Branching on symmetry in a 2-RDM bound: 7 electrons in 7 orbitals of the radical C=C[SiH2]

The radical C₂H₅Si (SMILES C=C[SiH2], with its heavy atoms numbered from the left). Bond lengths in Å: C1–C2 1.35; Si–H7 1.45. We keep 7 electrons in 7 localized ROHF/6-31G orbitals of the doublet, and freeze the other 24. Filled in the mean field: 1 = σ(C1–C2), 2 = σ(Si–H7), 3 = π(C1–C2). Half filled: 4 = p(Si). Empty: 5 = π*(C1–C2), 6 = σ*(Si–H7), 7 = σ*(C1–C2).

H = Σ h_pq E_pq + ½ Σ (pq|rs)(E_pq E_rs − δ_qr E_ps), where E_pq = a_p†a_q + b_p†b_q, and a and b annihilate up and down electrons. Our bounds are for this finite model, defined by these rounded integrals, with h_pq = h_qp, (pq|rs) = (qp|rs) = (rs|pq) and all others zero. Repulsion integrals under 4 were replaced by their mean field. All energies are in millihartree.
h11 = −3153, h22 = −2177, h33 = −2336, h44 = −1740, h55 = −2082, h66 = −1544, h77 = −1878, h12 = −8, h16 = 39, h17 = 50, h26 = −33, h34 = 71, h35 = 109, h45 = 111, h67 = 21
(11|11) = 748, (11|22) = 186, (11|33) = 491, (11|44) = 235, (11|55) = 502, (11|66) = 201, (11|77) = 676, (22|22) = 565, (22|33) = 186, (22|44) = 302, (22|55) = 190, (22|66) = 508, (22|77) = 183, (33|33) = 425, (33|44) = 234, (33|55) = 439, (33|66) = 200, (33|77) = 477, (44|44) = 325, (44|55) = 239, (44|66) = 303, (44|77) = 234, (55|55) = 476, (55|66) = 204, (55|77) = 510, (66|66) = 496, (66|77) = 199, (77|77) = 664
(13|13) = 58, (14|14) = 5, (15|15) = 24, (17|17) = 145, (24|24) = 24, (26|26) = 126, (34|34) = 30, (35|35) = 125, (37|37) = 25, (45|45) = 32, (46|46) = 20, (57|57) = 40
(11|16) = −20, (11|26) = 21, (11|34) = −66, (11|35) = −20, (11|45) = −61, (11|67) = 9, (22|17) = −12, (22|26) = −82, (22|34) = 33, (22|35) = −10, (22|45) = 39, (22|67) = 6, (33|16) = −9, (33|17) = −9, (33|26) = 22, (33|34) = −44, (33|35) = −25, (33|45) = −47, (33|67) = 4, (44|17) = −8, (44|26) = 39, (44|34) = 29, (44|35) = −10, (44|45) = 29, (55|16) = −10, (55|17) = −11, (55|26) = 22, (55|34) = −48, (55|35) = −27, (55|45) = −52, (55|67) = 4, (66|17) = −19, (66|26) = −81, (66|34) = 33, (66|35) = −19, (66|45) = 37, (66|67) = 5, (77|16) = −17, (77|26) = 21, (77|34) = −63, (77|35) = −19, (77|45) = −63, (77|67) = 8
(13|14) = −16, (13|47) = −8, (13|57) = 44, (14|15) = −4, (14|37) = −4, (14|57) = −12, (15|37) = 24, (15|47) = −6, (17|26) = −6, (17|34) = −26, (17|35) = 102, (17|45) = −29, (17|67) = −5, (23|24) = 5, (23|46) = 4, (24|25) = 8, (24|36) = 4, (24|46) = 20, (24|56) = 6, (25|46) = 6, (26|34) = 7, (26|35) = −7, (26|45) = 7, (34|35) = −30, (34|45) = 28, (35|45) = −30, (36|46) = 4, (37|47) = −7, (46|56) = 6, (47|57) = −7

We want a narrow window on the energy E of the lowest doublet. Does symmetry help more than further positivity conditions? The variational 2-RDM (two-electron reduced density matrix) lower bound, or bootstrap, is a semidefinite program. Its unknowns are the one- and two-body moments (expectation values), and it minimizes ⟨H⟩ under conditions that the true state meets. The moments that it finds, the minimizer, need not be those of any state. They can be taken real, and averaged over spin rotations and the changes of orbitals' signs that leave H unchanged. For an open shell, averaging over rotations makes the program smaller but the bound weaker. We start with the sum rules ⟨N⟩ = 7, ⟨E_pq N⟩ = 7⟨E_pq⟩ and ⟨S²⟩ = ¾, and with ⟨O†O⟩ ≥ 0 for every O that removes two electrons (the P condition), adds two (Q) or moves one (G). Our plan from the start is to branch on a symmetry. In the first step we compare that with some cheap conditions, and then we set a target for the gap. At each later step we try further conditions, going on to larger ones, up to a limit, if none gains much. We shortlist them by their results, and from that list keep the cheapest that meets the target, or else the cheapest that gains at least half as much as the best.

For orbital 1, say, α1 = a1†a1, β1 = b1†b1, α1′ = 1 − α1, n1 = E11, m1 = 2 − n1, q1 = n1 − 1, S1 is its spin, and z1, s1 and d1 project on zero, single and double occupation. A configuration lists the number of electrons in each orbital. The upper bound comes from a trial state, here the lowest doublet eigenvector, at −10581.469. Its main configurations, with their weights rounded down, are 2221000 93.5%, 2201200 2.5%, 2211100 1.1%, 2021020 0.85%, 1211101 0.72%, 0221002 0.27%. Numbers are computed in floating point unless they are called proved. Proved bounds are rounded outwards. Unproved energies and gains can be off by 1 in their last digit, as we round them so that they add up. Working uses the printed numbers, an expectation value given without working uses the unrounded moments, and a 0 may be a small number rounded.

Step 1. P, Q and G give −10588.382, which leaves a gap of 6.913. We show a few of the moments, rounded, in units of 10⁻⁴. We mostly pick ones that differ a lot from the trial state's, or that a test below depends on.
moment | meaning | trial state | minimizer
d7 | σ*(C1–C2) doubly occupied | 32 | 48
z3 | π(C1–C2) empty | 291 | 379
S3·S5 | spin correlation of π(C1–C2) and π*(C1–C2) | −10 | 23
S3·S7 | spin correlation of π(C1–C2) and σ*(C1–C2) | 19 | 31
S4·S5 | spin correlation of p(Si) and π*(C1–C2) | −59 | −103
E53 | an electron from π(C1–C2) to π*(C1–C2) | 4 | 8
E51E73 | electrons from σ(C1–C2) to π*(C1–C2) and from π(C1–C2) to σ*(C1–C2) | 91 | −92
Against the trial state, the minimizer changes the terms of H that move no electrons by +7.07. Among the others, it saves most on moving an electron from π(C1–C2) to π*(C1–C2) (−4.96), then two electrons from σ(C1–C2) and π(C1–C2) to π*(C1–C2) and σ*(C1–C2) (−4.09), then a pair from π(C1–C2) to π*(C1–C2) (−2.57).

To find the numbered tests, we scan thousands of simple inequalities at the minimizer, and pick a few that it breaks, favouring short ones with a large estimated gain.

(1) The spin of π(C1–C2) can couple to σ*(C1–C2) only while that holds one electron, and S3·S7 is −¾ in a singlet and ¼ in a triplet. So S3·S7 ≤ ¼ s7.
⟨¼ s7 − S3·S7⟩ = ¼(67) − 31 = −14.25, which is impossible. The trial state gives 1.2.

Erdahl's T1 condition is ⟨O†O + OO†⟩ ≥ 0 for any sum O of products of three annihilators. The three-body terms cancel. Braces limit O to some orbitals. Three sets in braces give the orbitals for each of O's three factors. Doublet or quartet limits O to that spin. We can ask that a few orbitals have a positive reduced density matrix, with only the electron numbers and spins that the other orbitals can complete. Its higher moments are new unknowns, shared with any other condition on those orbitals.
A condition's cost is its number of Lagrange multipliers: one for an equation or inequality, and r(r + 1)/2 for each spin block with r rows, which makes 3724 for P, Q and G. Its least eigenvalue is that of its matrix at the current minimizer, in the moments' units, with a row for each distinct product of operators. Its gain is the rise in the bound when we add it and solve again. A density matrix has a row for each allowed state. Higher moments are chosen to make the least eigenvalue as large as possible, even where kept conditions share them.
To search for good orbitals for a type of condition, we estimate the gains of many choices, solve with up to three of the most promising, and list the best. Other candidates may just take the orbitals of a numbered test. In all we solve with 10 conditions, and list 6.
condition | cost | least eigenvalue | gain
(1) alone | 1 | – | 0.147
T1 on {3,4,5} | 37 | −115 | 1.160
(1) for every choice of orbitals | 42 | – | 0.325
density matrix of {3,4,5} | 105 | −13 | 1.176
density matrices of {1,5,7}, {2,4,6} and {3,4,5} | 315 | −13 | 3.804
doublet T1 on {1,3}{3,5,7}{1,4,5,7} | 435 | −48 | 2.248

Now consider symmetry. Every term of H changes the number of electrons in {3,4,5} by an even amount, so an eigenstate can be taken to have a definite parity there, which is that of the number of singly occupied orbitals.
{3,4,5} is odd in the trial state, which requires four inequalities. The minimizer does worst on 1 + s3 − s4 − s5 ≥ 0, with ⟨1 + s3 − s4 − s5⟩ = 10000 + 128 − 9960 − 183 = −15, which shows that it mixes in the other parity.

We can add the density matrix of such a set with both parities, or branch: solve once with only its even states and once with only its odd ones, and take the lower of the two bounds.
orbitals | both parities | even | odd | gain
{3,4,5} | −10587.206 | −10364.174 | −10587.203 | 1.179
As planned, we branch on {3,4,5}, which gains less than the best of the conditions above, even though we put a low cap on their cost. The density matrix with both parities already gives 1.176 of that gain. Adding all of T1 instead would gain 5.915 at a cost of 6958. The even branch is already above the trial state, so only the odd one needs more work, and its gap is 5.734. We set a target of 1. From now on, a density matrix keeps only the states that can occur in that branch.

Step 2.
moment | meaning | trial state | minimizer
d7 | σ*(C1–C2) doubly occupied | 32 | 49
S3·S4 | spin correlation of π(C1–C2) and p(Si) | −60 | −110
S4·S5 | spin correlation of p(Si) and π*(C1–C2) | −59 | −107
S5·S7 | spin correlation of π*(C1–C2) and σ*(C1–C2) | −34 | −64
E51E73 | electrons from σ(C1–C2) to π*(C1–C2) and from π(C1–C2) to σ*(C1–C2) | 91 | −287

(2) W = 3 S1·S7 + 2 S5·S7 vanishes unless σ*(C1–C2) has an unpaired electron. If only orbital 1 has one too, W ≥ −9/4, and if only 5 has, W ≥ −3/2. If both have, W is 5/4 in the quartet and −5/4 ± ½√7 in the doublets. So, rounding down, W ≥ −(21/8) s7.
⟨(21/8) s7 + 3 S1·S7 + 2 S5·S7⟩ = (21/8)(64) + 3(−41) + 2(−64) = −83, which is impossible. The trial state gives 10.5.

T2 is like T1, but for products of a creator followed by two annihilators.
(3) This tests the spins and occupations of σ(C1–C2), π*(C1–C2) and σ*(C1–C2) with the T2 operators u = b7†a5a7 and v = b1†a1a5, writing (u,v) for ⟨u†v + vu†⟩.
(u,u) = ⟨α5α7β7′ + α5′α7′β7⟩ = ⟨β7 + α5α7 − α5β7 − α7β7⟩ = 81 + 18 − 61 − 49 = −11, which is already impossible
(v,v) = ⟨α1β1′α5 + α1′β1α5′⟩ = ⟨α1′ − α1′β1′ − α1′α5 + β1′α5⟩ = 81 − 45 − 33 + 50 = 53
(u,v) = ⟨a1†b7†b1a7⟩ = 27
For O = 2u − v, (O,O) = 4(−11) + 53 − 4(27) = −99, which is impossible. The trial state gives 4.5.

We solve with 17 conditions, and list 10.
condition | cost | least eigenvalue | gain
(3) alone | 1 | – | 0.755
(2) alone | 1 | – | 0.399
T1 on {1}{7}{3,4,5} | 27 | −24 | 1.206
density matrix of {1,5,7} | 105 | −1.5 | 1.969
(2) for every choice of orbitals | 210 | – | 0.849
(3) for every choice of orbitals | 210 | – | 0.935
quartet T1 on {1,3,4,5,6,7} | 210 | −16 | 1.080
quartet T2 on {1,3,5,7} | 300 | −27 | 1.558
density matrices of {1,3,7}, {1,5,7} and {2,4,6} | 315 | −3.8 | 2.822
doublet T1 on {1,3}{3,5,7}{1,4,5,7} | 435 | −31 | 1.769
We keep the density matrix of {1,5,7}, and the gap falls to 3.765.

Step 3.
moment | meaning | trial state | minimizer
z2 | σ(Si–H7) empty | 91 | 115
m2n5 | holes in σ(Si–H7) times electrons in π*(C1–C2) | 18 | 247
n5n6 | electrons in π*(C1–C2) times electrons in σ*(Si–H7) | 18 | 250
E53² | a pair from π(C1–C2) to π*(C1–C2) | −3166 | −3297
E42E52 | electrons from σ(Si–H7) to p(Si) and from σ(Si–H7) to π*(C1–C2) | −49 | −416

(4) This tests the amplitude for moving an electron from σ(Si–H7) to σ*(Si–H7) with the T2 operators u = b2†a2a6 and v = b4†a2a4.
(u,u) = ⟨α2β2′α6 + α2′β2α6′⟩ = ⟨α2′ − α2′β2′ − α2′α6 + β2′α6⟩ = 116 − 115 − 113 + 114 = 2
(v,v) = ⟨α2α4β4′ + α2′α4′β4⟩ = ⟨α4 − α2′α4 + α2′β4 − α4β4⟩ = 5003 − 66 + 62 − 27 = 4972
(u,v) = ⟨−a6†b4†b2a4⟩ = 296
For O = 20u − v, (O,O) = 400(2) + 4972 − 40(296) = −6068, which is impossible. The trial state gives 2948.

(5) This tests the amplitude for moving two electrons from σ(Si–H7) to p(Si) and π*(C1–C2) with the T1 operators u = a2b2a6, v = a4b5a6 and w = b4a5a6.
(u,u) = ⟨α2β2α6 + α2′β2′α6′⟩ = ⟨α6 + α2′β2′ − α2′α6 − β2′α6⟩ = 4
(v,v) = ⟨α4β5α6 + α4′β5′α6′⟩ = ⟨1 − α4 − β5 − α6 + α4β5 + α4α6 + β5α6⟩ = 4818
(w,w) = ⟨β4α5α6 + β4′α5′α6′⟩ = ⟨1 − β4 − α5 − α6 + β4α5 + β4α6 + α5α6⟩ = 4827
(u,v) = ⟨a4†b5†b2a2⟩ = −208
(u,w) = ⟨−a5†b4†b2a2⟩ = 208
(v,w) = ⟨−a4†b5†b4a5⟩ = −44
For O = 20u + v − w, (O,O) = 400(4) + 4818 + 4827 + 40(−208) − 40(208) − 2(−44) = −5307, which is impossible. The trial state gives 7811.

We solve with 13 conditions, and list 8.
condition | cost | least eigenvalue | gain
(4) with any coefficients | 3 | −16 | 0.217
quartet T1 on {1,3,4,5,7} | 55 | −7.0 | 0.107
quartet T2 on {2,4,5,6}†{2,6}{4,6} | 78 | −20 | 0.395
density matrix of {2,4,6} | 105 | −3.4 | 0.692
(4) for every choice of orbitals | 210 | – | 0.256
T1 on {2,4,5,6} | 220 | −48 | 0.789
density matrices of {1,3,7}, {2,4,6} and {4,5,6} | 315 | −3.4 | 0.940
T1 on {2,6}{4,6}{2,3,5,6,7} | 433 | −58 | 1.419
We keep T1 on {2,4,5,6}, and the gap falls to 2.976.

Step 4.
moment | meaning | trial state | minimizer
m2m3 | holes in σ(Si–H7) times holes in π(C1–C2) | 18 | 230
m3n6 | holes in π(C1–C2) times electrons in σ*(Si–H7) | 18 | 250
n5n6 | electrons in π*(C1–C2) times electrons in σ*(Si–H7) | 18 | 231
q4n6 | excess electrons in p(Si) times electrons in σ*(Si–H7) | 0 | 30
E53² | a pair from π(C1–C2) to π*(C1–C2) | −3166 | −3301
Against the trial state, the minimizer changes the terms of H that move no electrons by +5.51. Among the others, it saves most on moving a pair from π(C1–C2) to π*(C1–C2) (−1.69), then two electrons from σ(C1–C2) and π(C1–C2) to π*(C1–C2) and σ*(C1–C2) (−1.35), then a pair from σ(C1–C2) to σ*(C1–C2) (−1.28).

(6) This tests the amplitude for moving an electron from π(C1–C2) to p(Si) with the T2 operators u = a3†a2a6, v = a4†a2a6, w = b4†a2b6 and x = b4†b2a6.
(u,u) = ⟨α2α3′α6 + α2′α3α6′⟩ = ⟨α2′ − α2′α3′ − α2′α6 + α3′α6⟩ = 109 − 59 − 102 + 58 = 6
(v,v) = ⟨α2α4′α6 + α2′α4α6′⟩ = ⟨α6 + α2′α4 − α2′α6 − α4α6⟩ = 109 + 65 − 102 − 58 = 14
(w,w) = ⟨α2β4′β6 + α2′β4β6′⟩ = ⟨β6 + α2′β4 − α2′β6 − β4β6⟩ = 109 + 54 − 105 − 58 = 0
(x,x) = ⟨β2β4′α6 + β2′β4α6′⟩ = ⟨α6 + β2′β4 − β2′α6 − β4α6⟩ = 109 + 65 − 105 − 66 = 3
(u,v) = ⟨a4†a3α2′ − a4†a3α6⟩ = 0 − 1 = −1
(u,w) = ⟨a6†b4†b6a3⟩ = −16
(u,x) = ⟨a2†b4†b2a3⟩ = −14
(v,w) = ⟨a4†b6†b4a6⟩ = 8
(v,x) = ⟨a2†b4†b2a4⟩ = 11
(w,x) = ⟨−a2†b6†b2a6⟩ = 3
For O = u − v + w + x, (O,O) = 6 + 14 + 0 + 3 − 2(−1) + 2(−16) + 2(−14) − 2(8) − 2(11) + 2(3) = −67, which is impossible. The trial state gives 13.6.

(7) X = α2′ + β4 − α6 takes integer values, so X(X − 1) ≥ 0.
⟨½X(X − 1)⟩ = ⟨α6 + α2′β4 − α2′α6 − β4α6⟩ = 109 + 54 − 102 − 66 = −5, which is impossible. The trial state gives 0.9. Mixing in 5/5.9 ≈ 85% of the trial state would repair it, so alone it can close at most that much of the gap.

A triangle inequality says that the probabilities of an occupation pattern on three spin orbitals and of its opposite have a nonnegative sum.
We solve with 26 conditions, and list 12.
condition | cost | least eigenvalue | gain
(7) alone | 1 | – | 0.077
(6) with any coefficients | 10 | −19 | 0.221
quartet T1 on {1,3,4,5,7} | 55 | −9.6 | 0.123
T1 on {2,6}{2,6}{3,4,5} | 84 | −55 | 0.591
density matrix of {1,3,7} | 105 | −0.71 | 0.250
T2 on {1,3,7} | 423 | −9.4 | 0.214
T2 on {2,3,4}†{2}{2,4,5,6,7} | 456 | −26 | 0.408
quartet T1 | 630 | −20 | 0.312
all triangle inequalities | 728 | −5.1 | 0.105
quartet T2 on {2,3,4,6}†{1,4,6,7}{2,4,6,7} | 820 | −28 | 0.372
T1 on {1,3,4,5,7} | 875 | −29 | 1.270
T1 on {2,7}{1,2,3,6}{1,2,3,4,6} | 1082 | −48 | 0.643
We keep T1 on {1,3,4,5,7}, and the gap falls to 1.706.

Step 5.
moment | meaning | trial state | minimizer
m2m3 | holes in σ(Si–H7) times holes in π(C1–C2) | 18 | 182
m3n6 | holes in π(C1–C2) times electrons in σ*(Si–H7) | 18 | 190
S3·S6 | spin correlation of π(C1–C2) and σ*(Si–H7) | 0 | 22
E42E23 | electrons from σ(Si–H7) to p(Si) and from π(C1–C2) to σ(Si–H7) | 5 | −83
E51E73 | electrons from σ(C1–C2) to π*(C1–C2) and from π(C1–C2) to σ*(C1–C2) | 91 | 14

(8) This tests the amplitude for moving an electron from σ(Si–H7) to σ*(Si–H7) with the T1 operators u = a2b3a6, v = a2b4a6, w = a2b2a4 and x = a4a6b6.
(u,u) = ⟨α2β3α6 + α2′β3′α6′⟩ = ⟨α6 + α2′β3′ − α2′α6 − β3′α6⟩ = 0
(v,v) = ⟨α2β4α6 + α2′β4′α6′⟩ = ⟨α2′ − α2′β4 − α2′α6 + β4α6⟩ = 18
(w,w) = ⟨α2β2α4 + α2′β2′α4′⟩ = ⟨α4 + α2′β2′ − α2′α4 − β2′α4⟩ = 4978
(x,x) = ⟨α4α6β6 + α4′α6′β6′⟩ = ⟨1 − α4 − α6 − β6 + α4α6 + α4β6 + α6β6⟩ = 4997
(u,v) = ⟨−b4†b3α2′ + b4†b3α6⟩ = −22
(u,w) = ⟨a6†b3†b2a4⟩ = −11
(u,x) = ⟨−a4†b6†b3a2⟩ = 79
(v,w) = ⟨a6†b4†b2a4⟩ = −222
(v,x) = ⟨−a4†b6†b4a2⟩ = 222
(w,x) = ⟨a6†b6†b2a2⟩ = −967
For O = 19u + 18v + w − x, (O,O) = 361(0) + 324(18) + 4978 + 4997 + 684(−22) + 38(−11) − 38(79) + 36(−222) − 36(222) − 2(−967) = −16711, which is impossible. The trial state gives 4241. So alone it can close at most 16711/20952 ≈ 80% of the gap.

(9) This tests the amplitude for moving an electron from π(C1–C2) to p(Si) with the T2 operators u = a3†a2a6, v = b3†a2b6 and w = a4†a2a6.
(u,u) = ⟨α2α3′α6 + α2′α3α6′⟩ = ⟨α2′ − α2′α3′ − α2′α6 + α3′α6⟩ = 110 − 46 − 101 + 40 = 3
(v,v) = ⟨α2β3′β6 + α2′β3β6′⟩ = ⟨α2′ − α2′β3′ − α2′β6 + β3′β6⟩ = 110 − 45 − 105 + 40 = 0
(w,w) = ⟨α2α4′α6 + α2′α4α6′⟩ = ⟨α6 + α2′α4 − α2′α6 − α4α6⟩ = 112 + 66 − 101 − 58 = 19
(u,v) = ⟨a3†b6†b3a6⟩ = −15
(u,w) = ⟨a4†a3α2′ − a4†a3α6⟩ = −20 − (−1) = −19
(v,w) = ⟨a4†b6†b3a6⟩ = −19
For O = u + v + w, (O,O) = 3 + 0 + 19 + 2(−15) + 2(−19) + 2(−19) = −84, which is impossible. The trial state gives 33. So alone it can close at most 84/117 ≈ 72% of the gap.

We solve with 26 conditions, and list 12. From a long list like this one we also drop some at random, but never the best of all.
condition | cost | least eigenvalue | gain
(9) alone | 1 | – | 0.046
(8) alone | 1 | – | 0.107
T2 on {3,4}†{2}{6} | 13 | −34 | 0.078
T2 on {2,6}†{2,6}{3,4} | 172 | −54 | 0.159
density matrices of {1,6,7}, {2,3,4} and {3,4,6} | 315 | −4.1 | 0.315
density matrix of {1,2,6,7} | 483 | −1.0 | 0.403
quartet T1 | 630 | −19 | 0.259
T1 on {2,7}{1,2,3,6}{1,2,3,4,6} | 1082 | −47 | 0.278
T1 on {1,2,4}{1,3,4,6,7}{2,3,4,6,7} | 2143 | −56 | 0.391
T1 on {2,3,4,5,6,7} | 2695 | −58 | 0.452
quartet T2 on {3,4,5,6,7}†{1,3,4,6,7}{2,3,4,6,7} | 2850 | −19 | 0.293
all of T1 | 6958 | −59 | 0.732
We keep all of T1, and the gap falls to 0.974.

T2′ extends T2 by letting each of its two squares add its own single annihilators, on any of the same orbitals, to O.
That meets the target. Without branching, the same additions and the density matrix of {3,4,5} with both parities would leave 0.979. For comparison, the odd branch would leave 0.978 with all of T1 at a cost of 6958, or 0.123 with all of T2′ at a cost of 74781.

For the member of the multiplet with Sz = S, which S₊ annihilates, instead of the average over rotations, P, Q and G alone would cost 10675 and leave an energy gap of 2.627.

For the conditions that we kept, the Lagrange multipliers write H as a constant plus terms with nonnegative expectation values (a sum-of-squares certificate, too long to print). Rounding them and the trial state, checking in exact arithmetic and rounding the result outwards proves that the even branch is at least −10364.175, and that −10582.444 ≤ E ≤ −10581.469.
Evaluating the certificate in the trial state shows where the remaining gap is, rounded so as to add up: 0.063 in P, 0.030 in Q, 0.487 in G, 0.019 in the density matrix of {3,4,5}, 0.011 in the density matrix of {1,5,7} and 0.364 in all of T1. The other conditions have under 0.001 each.